Partition function of an Ising ferromagnet on a 2×4 square grid

Spins σ = ±1 on sites a to h have H = −ΣJσσ′ over 10 bonds.
J = 1: ab, ae, bc, bf, cd, cg, dh, ef, fg, gh
Bound ln Z at kT = 2.

Bounds are rounded outwards (lower ones down, upper ones up), and the gaps between them come from the printed numbers.

As a trial state, keep only the tree ab, bf, cd, cg, dh, ef, fg. Correlations multiply along it, with t = tanh(1/2) = 0.46212, so the other bonds' J⟨σσ⟩ are: ae via bf, t³; bc via fg, t³; gh via cd, t³. Gibbs–Bogoliubov adds (3t³)/T to 8 ln 2 + 7 ln cosh(1/2), so ln Z ≥ 6.534. Retuning the tree's correlations gives 6.642, with cg moving most, to 0.73.

If a random tree contains each bond with probability ρ, then H is the mean of tree models with couplings J/ρ, and convexity bounds ln Z from above. With the two trees
ab, ae, cd, dh, ef, fg, gh
ae, bc, bf, cd, cg, ef, gh
equally likely, ln Z ≤ 8 ln 2 + 3 ln cosh(1) + 4 ln cosh(1/2) ≤ 7.327. Over all 56 spanning trees, ρ is the effective resistance: 33/56 on bf, cg; 5/7 on bc, fg; 41/56 on ab, ae, cd, dh, ef, gh. That gives 7.205.

Any n sites can hold Σρ ≤ n − 1, and within that limit the best ρ evens out |J|/ρ. The densest part is the whole graph, with Σ|J| = 10 for seven tree bonds. So ln Z ≤ 8 ln 2 + 7 ln cosh(5/7) ≤ 7.197, whatever the signs.

Splitting Z by the relative signs of some spins merges them into one, which feels the sum of their fields. Each line bounds one branch's ln Z with its own best ρ, after any constant ΣJσσ′/T among the merged spins.
b = g: field a + 2c + 2f + h; 7 ln 2 + 2 ln cosh(1) + 4 ln cosh(3/4) ≤ 6.753
b = −g: field a − h; 7 ln 2 + 6 ln cosh(1/2) ≤ 5.573
b = g = d: field a + 3c + 2f + 2h; 6 ln 2 + ln cosh(3/2) + 2 ln cosh(1) + 2 ln cosh(3/4) ≤ 6.399
b = g = −d: field a + c + 2f; 6 ln 2 + ln cosh(1) + 2 ln cosh(3/4) + ln cosh(1/2) ≤ 5.230
b = −g = d: field a + c; 6 ln 2 + 4 ln cosh(1/2) ≤ 4.640
b = −g = −d: field a − c − 2h; 6 ln 2 + ln cosh(1) + 4 ln cosh(1/2) ≤ 5.074
b = g = d = e: field 2a + 3c + 3f + 2h; 5 ln 2 + 2 ln cosh(3/2) + 2 ln cosh(1) ≤ 6.045
b = g = d = −e: field 3c + f + 2h; 5 ln 2 + ln cosh(3/2) + ln cosh(1) + ln cosh(1/2) ≤ 4.876
b = g = −d = e: field 2a + c + 3f; 5 ln 2 + ln cosh(3/2) + ln cosh(1) + ln cosh(1/2) ≤ 4.876
b = g = −d = −e: field c + f; 5 ln 2 + 2 ln cosh(1/2) ≤ 3.706
b = −g = d = e: field 2a + c + f; 5 ln 2 + ln cosh(1) + 2 ln cosh(1/2) ≤ 4.140
b = −g = d = −e: field c − f; 5 ln 2 + 2 ln cosh(1/2) ≤ 3.706
b = −g = −d = e: field 2a − c + f − 2h; 5 ln 2 + 2 ln cosh(1) + 2 ln cosh(1/2) ≤ 4.574
b = −g = −d = −e: field −c − f − 2h; 5 ln 2 + ln cosh(1) + 2 ln cosh(1/2) ≤ 4.140
The table sums Z over the branches, giving each its own retuned tree for the lower bound. The spins are picked greedily for the upper bound, in an untimed search. Gaps are relative to ln Z − 8 ln 2, which by enumeration is 1.350.
spins merged | ln Z ≥ | ln Z ≤ | gap | time
bg | 6.791 | 7.021 | 17% | 0.03 s
bgd | 6.842 | 6.958 | 8.6% | 0.05 s
bgde | 6.895 | 6.896 | 0.074% | 0.02 s

Of three rings of 4 bonds, none is frustrated. Enumeration gives the levels −10 (×2), −6 (×14), −4 (×24), −2 (×48), … and ln Z = 6.895. Bethe's choice ρ = 1 gives 6.746, which the bounds already show to be too low. At other temperatures, without branching, ln Z is bounded as follows.
T | tree ≥ | exact | reweighted ≤
8 | 5.60 | 5.62 | 5.66
4 | 5.77 | 5.87 | 5.99
1 | 10.79 | 10.85 | 11.09
1/2 | 20.69 | 20.70 | 20.72